Bounds on the spin states of a linear trimer of e_g ions with seven electrons

The cluster has six orbitals and seven electrons, with model parameters in eV:
- ions A, B and C: orbitals z² and x²−y² at ε = 0; U = 4, J = 0.8
Each atom has Σ εᵢnᵢ + U Σ nᵢ↑nᵢ↓, plus Kanamori's (U − 5J/2)nᵢnⱼ − 2J Sᵢ·Sⱼ + J(c†ᵢ↑c†ᵢ↓cⱼ↓cⱼ↑ + h.c.) for each pair of its orbitals. The hopping −t Σσ (c†ᵢσ cⱼσ + h.c.) has t = 0.6 for A(z²)–B(z²) and B(z²)–C(z²); t = 0.15 for A(x²−y²)–B(x²−y²) and B(x²−y²)–C(x²−y²).

E(S) is this finite model's lowest energy with total spin S, measured from 11.2 eV, the rounded minimum without hopping. Which spin is lowest, and how much of the Hilbert space does a proof need?

Bounds are rounded outwards (lower ones down, upper ones up). Unless stated otherwise, differences and percentages come from the printed numbers.

Write n(s) for an atom with n electrons and spin s. The atomic multiplets used below are
- A, B and C: 1(1/2) at 0; 2(1) at 1.6; 2(0) at 3.2 and 4.8; 3(1/2) at 8; 4(0) at 16

Sort the states of spin S into classes by the multiplet on each atom, merging classes that differ by a symmetry of the bond pattern. If a state's parts have lengths xₖ, then ⟨H⟩ ≥ Σ fₖxₖ² − 2Σ τₖₗxₖxₗ, where fₖ is class k's atomic energy and τₖₗ, for l < k, is the norm of the hopping between two classes. So this comparison matrix's lowest eigenvalue bounds E(S) from below. H also conserves the parity of the electron count in each of {A(z²), B(z²), C(z²)} and {A(x²−y²), B(x²−y²), C(x²−y²)}, so each parity sector can have its own matrix, and E(S) is at least the least of their bounds. Numerically a lowest state lies in (even, odd) for S = 1/2, 3/2 and 5/2. There the matrix has 29 classes for S = 1/2, 13 classes for S = 3/2 and two classes for S = 5/2, of which the table lists the main ones.

class | A B C | f | τ to earlier rows, S = 1/2 | τ to earlier rows, S = 3/2 | τ to earlier rows, S = 5/2 | x² at the bound, S = 1/2 | true weight
1 | 2(1) 3(1/2) 2(1) | 0 | – | – | – | 0.317 | 0.421
2 | 3(1/2) 2(1) 2(1) | 0 | 0.735 to 1 | 0.794 to 1 | 0.849 to 1 | 0.491 | 0.525
3 | 2(1) 3(1/2) 2(0) | 1.6 | 0.536 to 2 | 0.536 to 2 | no such state | 0.050 | 0.002
4 | 3(1/2) 2(0) 2(1) | 1.6 | 0.618 to 1, 0.375 to 3 | 0.691 to 1, 0.375 to 3 | no such state | 0.050 | 0.022
5 | 3(1/2) 2(1) 2(0) | 1.6 | 0.300 to 3 | 0.600 to 3 | no such state | 0.010 | 0.001
6 | 2(1) 3(1/2) 2(0) | 3.2 | 0.130 to 2, 0.309 to 4 | 0.130 to 2, 0.309 to 4 | no such state | 0.003 | 0.0002
7 | 3(1/2) 2(0) 2(0) | 3.2 | 0.536 to 3 | no such state | no such state | 0.006 | 0.0006
8 | 3(1/2) 2(0) 2(1) | 3.2 | 0.150 to 1, 0.309 to 3, 0.300 to 6 | 0.168 to 1, 0.309 to 3, 0.300 to 6 | no such state | 0.006 | 0.0005
9 | 3(1/2) 2(1) 2(0) | 3.2 | 0.0750 to 6 | 0.150 to 6 | no such state | 0.002 | <10⁻⁵
10 | 3(1/2) 1(1/2) 3(1/2) | 4.8 | 1.01 to 2, 0.536 to 4, 0.536 to 5, 0.650 to 7, 0.444 to 8, 0.530 to 9 | 0.862 to 2, 0.618 to 4, 0.618 to 5, 0.450 to 8, 0.609 to 9 | no such state | 0.031 | 0.018
11 | 3(1/2) 2(0) 2(0) | 4.8 | 0.520 to 3, 0.536 to 10 | no such state | no such state | 0.003 | <10⁻⁵
12 | 3(1/2) 3(1/2) 1(1/2) | 4.8 | 0.757 to 2, 0.437 to 4, 0.437 to 5, 0.530 to 7, 0.437 to 8, 0.437 to 9, 0.437 to 11 | 0.618 to 2, 0.437 to 4, 0.437 to 5, 0.437 to 8, 0.437 to 9 | no such state | 0.022 | 0.009
13 | 2(1) 4(0) 1(1/2) | 6.4 | 0.212 to 1, 0.437 to 3, 0.424 to 6, 0.618 to 12 | 0.237 to 1, 0.437 to 3, 0.424 to 6, 0.618 to 12 | no such state | 0.002 | 0.0003
14 | 4(0) 1(1/2) 2(1) | 6.4 | 0.184 to 2, 0.437 to 4, 0.424 to 8 | 0.184 to 2, 0.437 to 4, 0.424 to 8 | no such state | 0.001 | 0.0002
the rest | … | … | … | … | … | 0.006 | 0.0001

With their entries unrounded, the whole matrices' lowest eigenvalues are at least −1.198, −1.174 and −0.849. Next, keep all states below a cut in f. Alone they give an upper bound. Keeping their coupling to the rest, whose own block is replaced by floors from its comparison matrix, gives a lower bound. For S = 1/2 the cuts keep 12, 36, 144 and 198 of 210 states. The last row is a verified diagonalization, and the others took 0.5 s in all.

method | E(1/2) | E(3/2) | E(5/2)
classes by charge alone | ≥ −1.590 | ≥ −1.438 | ≥ −0.849
classes by multiplet | ≥ −1.406 | ≥ −1.403 | ≥ −0.849
classes by multiplet and parity | ≥ −1.198 | ≥ −1.174 | ≥ −0.849
cut at 1 eV | [−1.198, −0.734] | [−1.119, −0.793] | [−0.849, −0.848]
cut at 3 eV | [−1.090, −0.780] | [−0.992, −0.815] | [−0.849, −0.848]
cut at 6 eV | [−0.929, −0.924] | [−0.907, −0.905] | [−0.849, −0.848]
cut at 10 eV | [−0.928, −0.927] | [−0.907, −0.906] | [−0.849, −0.848]
all states | [−0.9278, −0.9277] | [−0.9069, −0.9068] | [−0.8486, −0.8485]

For S = 1/2 the multiplet bound in the sector shown misses the last row's upper end by 0.2703 eV, or 29% of |E(1/2)|, which measures the gain from hopping. Making the true state's couplings between classes all negative accounts for 5% of the unrounded slack; that part is interference around loops of classes. The ground state is a doublet, and the quartet is 20.8 to 21.0 meV higher. Given its upper bound, the rows down to the cut at 6 eV already exclude the other spins shown.

With every hopping scaled, the bound by multiplet and parity and a numerical eigenvector give these brackets.

factor | E(1/2) | E(3/2) | E(5/2) | width/|E(1/2)|
0.25 | [−0.209, −0.196] | [−0.222, −0.205] | [−0.21214, −0.21213] | 6.6%
0.5 | [−0.472, −0.417] | [−0.492, −0.424] | [−0.42427, −0.42426] | 13%
1.5 | [−2.232, −1.519] | [−2.017, −1.452] | [−1.27280, −1.27279] | 47%
2 | [−3.524, −2.189] | [−2.972, −2.065] | [−1.69706, −1.69705] | 61%